Ground state of 7 logarithmic charges on the half-line x > 0 beside 1 fixed charge

7 classical unit charges move on the half-line x > 0, with the pair energy −ln|x − x′|. Each also has the energy U(x) = (1/2)x − 5 ln|x|, from a uniform field and a charge 5 fixed at 0. Find the lowest energy E₀, and how close small clusters come to it from below.

Bounds are rounded outwards (lower ones down, upper ones up). Gaps come from the printed bounds.

With the order fixed, every term is convex, so the energy lies above its tangent plane and a stationary point is that sector's minimum. Following Stieltjes, let y = Π(x − x_i). The force on x_i from the other mobile charges is y″/(2y′), and must equal U′ = 1/2 − 5/x. So xy″ + (−x + 10)y′ vanishes at all 7 zeros of y, and is a multiple of y. The leading power fixes the factor as −7.

The operator acts as x ↦ −x + 10, x² ↦ −2x² + 22x, x³ ↦ −3x³ + 36x², x⁴ ↦ −4x⁴ + 52x³, x⁵ ↦ −5x⁵ + 70x⁴, x⁶ ↦ −6x⁶ + 90x⁵, x⁷ ↦ −7x⁷ + 112x⁶. Matching powers from the top, each coefficient is the one before times −112, −45, −70/3, −13, −36/5, −11/3, −10/7, so y is proportional to the Laguerre polynomial x⁷ − 112x⁶ + 5040x⁵ − 117600x⁴ + 1528800x³ − 11007360x² + 40360320x − 57657600, with zeros at 3.917, 6.666, 9.962, 13.963, 18.876, 25.079, 33.537.

The energy needs only symmetric functions. The discriminant Π(x_i − x_j)² is 2⁴⁸·3¹⁶·5¹⁰·7¹¹·11·13³, while |y(0)| = 2⁸·3²·5²·7·11·13 and Σx = 112. So
E₀ = 56 − 64 ln 2 − 18 ln 3 − 15 ln 5 − 10.5 ln 7 − 5.5 ln 11 − 6.5 ln 13,
which lies between −82.570661 and −82.570660.

Cluster bounds, for comparison. Averaging over all subsets of m charges, E is 42/(m(m − 1)) times the mean energy of a subset in the weaker field tU, with t = (m − 1)/6. The same equation gives a subset's minimum. The last column is the gap per pair, relative to the unit coupling.
m | t | polynomial | best positions | minimum | factor | lower bound | gap
2 | 1/6 | x² − 32x + 160 | 6.202, 25.798 | −4.53797 | 21 | −95.298 | 61%
3 | 1/3 | x³ − 48x² + 624x − 2080 | 5.164, 13.939, 28.897 | −12.77759 | 7 | −89.444 | 33%
4 | 1/2 | x⁴ − 64x³ + 1344x² − 10752x + 26880 | 4.638, 10.257, 18.402, 30.703 | −24.73133 | 7/2 | −86.560 | 19%
5 | 2/3 | x⁵ − 80x⁴ + 2320x³ − 30160x² + 173420x − 346840 | 4.311, 8.457, 13.957, 21.345, 31.929 | −40.36249 | 21/10 | −84.762 | 10%
6 | 5/6 | … | 4.085, 7.383, 11.51, 16.724, 23.464, 32.834 | −59.64759 | 7/5 | −83.507 | 4.5%